Exactly solvable pieces for the SU(4) Heisenberg model on a bond-depleted face-centred cubic lattice, J = (1, 2/3, 1/3)

SU(4) spins, each with four colours, sit on an infinite face-centred cubic lattice with 1/3 of its bonds removed. Its 3D cell has four sites (A1, A2, B1, B2), and B1(1,−1,0) is B1 shifted by (1,−1,0) cells. Each cell's 16 bonds form three symmetry classes:
class 1, J₁ = 1: A1–B1, A1–B1(1,−1,0), A1–B2, A1–B2(−1,−1,0), A2–B1(0,0,1), A2–B1(1,−1,1), A2–B2, A2–B2(−1,−1,0) (making separate nets)
class 2, J₂ = 2/3: A1–A1(1,0,0), A1–A1(0,1,0), A2–A2(1,0,0), A2–A2(0,1,0) (making sheets)
class 3, J₃ = 1/3: B1–B1(1,0,0), B1–B1(0,1,0), B2–B2(1,0,0), B2–B2(0,1,0) (making sheets)
H = Σ J Pᵢⱼ counts each bond once, and Pᵢⱼ swaps two sites' colours. Bound the ground-state energy per site, e.

Decimal bounds are rounded outwards (lower ones down, upper ones up). Gaps and percentages come from the printed numbers.

Let pₖ be the mean of ⟨P⟩ over class k. The classes have 2, 1 and 1 bonds per site, so e = 2p₁ + (2/3)p₂ + (1/3)p₃. An operator inequality on a small piece, averaged over its symmetry copies, constrains p₁, p₂ and p₃ in any state. Minimizing e under such constraints gives a lower bound. A piece's sites are numbered as listed. The sum C of all swaps within a set equals Σ (column − row) over the boxes of its Young diagram, which has at most four rows, and subsets' diagrams combine by the Littlewood–Richardson rule. Diagrams are given by row lengths, in the order of the C terms.

Single bonds allow −1 ≤ p₁, p₂, p₃ ≤ 1, so e ≥ −3, with the optimum p = (−1, −1, −1).

Stars.
(a) On the four-arm star {A1, B1, B2, B1(1,−1,0), B2(−1,−1,0)}, P₁₂+P₁₃+P₁₄+P₁₅ = C(1…5) − C(2…5) has minimum −3, at [2,1³] [2,1,1] (C = −5, −2), and next −2, for example at [2,2,1] [2,2] (C = −2, 0). Its four bonds of class 1 give 4p₁ ≥ −3, which the last optimum's −4 violates.
(b) On the eight-arm star {A1, B1, B2, A1(1,0,0), A1(−1,0,0), A1(0,1,0), A1(0,−1,0), B1(1,−1,0), B2(−1,−1,0)}, P₁₂+P₁₃+P₁₄+P₁₅+P₁₆+P₁₇+P₁₈+P₁₉ = C(1…9) − C(2…9) has minimum −3, at [3,3,2,1] [3,3,2] (C = −3, 0), [4,2,2,1] [4,2,2] (C = −1, 2), [4,3,1,1] [4,3,1] (C = 1, 4) and others, and next −2. Its bonds 1–2, 1–3, 1–8, 1–9 (class 1) and 1–4, 1–5, 1–6, 1–7 (class 2) give 4p₁ + 4p₂ ≥ −3, which the last optimum's −8 violates.
(c) The eight-arm star {B1, A1, A2(0,0,−1), B1(1,0,0), B1(−1,0,0), B1(0,1,0), B1(0,−1,0), A1(−1,1,0), A2(−1,1,−1)} has the levels of (b). Its bonds 1–2, 1–3, 1–8, 1–9 (class 1) and 1–4, 1–5, 1–6, 1–7 (class 3) give 4p₁ + 4p₃ ≥ −3, which the last optimum's −8 violates.
By (a), (b) and (c), e = (1/4)(4p₁) + (1/6)(4p₁ + 4p₂) + (1/12)(4p₁ + 4p₃) ≥ −3/4 − 1/2 − 1/4 = −3/2, now at p = (−3/4, 0, 0).

Complete multipartite pieces.
(d) On the complete bipartite graph of 2 + 3 sites {A1, A1(1,1,0), B2, A1(1,0,0), A1(0,1,0)}, P₁₃+P₁₄+P₁₅+P₂₃+P₂₄+P₂₅ = C(1…5) − C(3…5) − C(1,2) has minimum −4, at [2,1³] [2,1] [1,1] (C = −5, 0, −1), and next −3, for example at [2,1³] [1³] [2] (C = −5, −3, 1). Its bonds 1–3, 2–3 (class 1) and 1–4, 1–5, 2–4, 2–5 (class 2) give 2p₁ + 4p₂ ≥ −4, which the last optimum's −3/2 satisfies.
They gain nothing, as p = (−3/4, 0, 0) still satisfies all 11 inequalities kept for these pieces. The others aren't listed here.

Trial states give upper bounds.
A group of n sites, antisymmetrized in n colours, has P = −1 inside. Between groups of n and m sites with s colours in common, ⟨P⟩ = s/(nm).
Colour {A1, B1} with 1,2, {A2, B2(−1,−1,0)} with 3,4, {A1(0,1,0), B1(0,1,0)} with 3,4 and {A2(0,1,0), B2(0,1,0)} with 1,2, and repeat by (1,1,0), (1,−1,0) and (0,0,1). Then p₁ = (4 × (−1) + 8 × 0 + 4 × 1/2)/16 = −1/8, p₂ = 0 and p₃ = 0, so e ≤ −1/4 = −0.25.
Colour {A1, B1, A2(0,0,−1), B1(1,−1,0)} with 1,2,3,4 and {B2, A1(1,1,0), A2(1,1,0), B2(1,1,0)} with 1,2,3,4, and repeat by (1,0,0), (0,2,0) and (0,0,1). Then p₁ = (8 × (−1) + 8 × 1/4)/16 = −3/8, p₂ = 1/4 and p₃ = 1/4, so e ≤ −1/2 = −0.5.
Random colours have e = 3/4, and the second state gains 5/4 on that.

Each row keeps the pieces above it, except in the last column. Gaps run from the exact fractions above to the −1/2 of the second state, relative to that gain.
pieces added | inequalities kept for these pieces (the strongest for each left side) | e ≥ | gap | e ≥ from these and single bonds
single bonds | 6 | −3.0000 | 200% | −3.0000
stars | 13 | −1.5000 | 80% | −1.5000
complete multipartite pieces | 11 | −1.5000 | 80% | −2.1667
The last column also rests on:
  4p₁ + 2p₂ + 2p₃ ≥ −4, from equal weights on the complete bipartite graph of 2 + 4 sites {A1, B1(1,0,0), B1, A1(1,0,0), A1(0,1,0), B1(1,−1,0)}
  for complete multipartite pieces, e = (7/6)p₁ + (1/12)(2p₁ + 4p₂) + (1/6)(4p₁ + 2p₂ + 2p₃) ≥ −7/6 − 1/3 − 2/3 = −13/6
Of the inequalities kept in all rows together, 19 aren't printed above, as no bound in the table needs them.

So −1.5000 ≤ e ≤ −0.5000. The second state leaves slack 3/2 in (a), 5/2 in (b) and 5/2 in (c). Multiplied by 1/4, 1/6 and 1/12, that is 37.5%, 41.7% and 20.8% of the gap of 1. With e ≤ −1/2, single bonds and the lettered inequalities force −0.750 ≤ p₁ ≤ 0.250.

With unweighted pieces alone, the bound depends on the number of colours as follows:
colours | inequalities that decide | e ≥
2 | 4p₁ ≥ −1 (four-arm star); 4p₁ + 4p₂ ≥ −1 (eight-arm star); 4p₁ + 4p₃ ≥ −1 (eight-arm star) | −1/2
3 | 4p₁ ≥ −2 (four-arm star); 4p₁ + 4p₂ ≥ −2 (eight-arm star); 4p₁ + 4p₃ ≥ −2 (eight-arm star) | −1
4 | 4p₁ ≥ −3 (four-arm star); 4p₁ + 4p₂ ≥ −3 (eight-arm star); 4p₁ + 4p₃ ≥ −3 (eight-arm star) | −3/2
5 | p₁ ≥ −1 (bond); 4p₁ + 4p₂ ≥ −4 (eight-arm star); 4p₁ + 4p₃ ≥ −4 (eight-arm star) | −2
6 | p₁ ≥ −1 (bond); 4p₁ + 4p₂ ≥ −5 (eight-arm star); 4p₁ + 4p₃ ≥ −5 (eight-arm star) | −9/4
8 | p₁ ≥ −1 (bond); 4p₁ + 4p₂ ≥ −7 (eight-arm star); 4p₁ + 4p₃ ≥ −7 (eight-arm star) | −11/4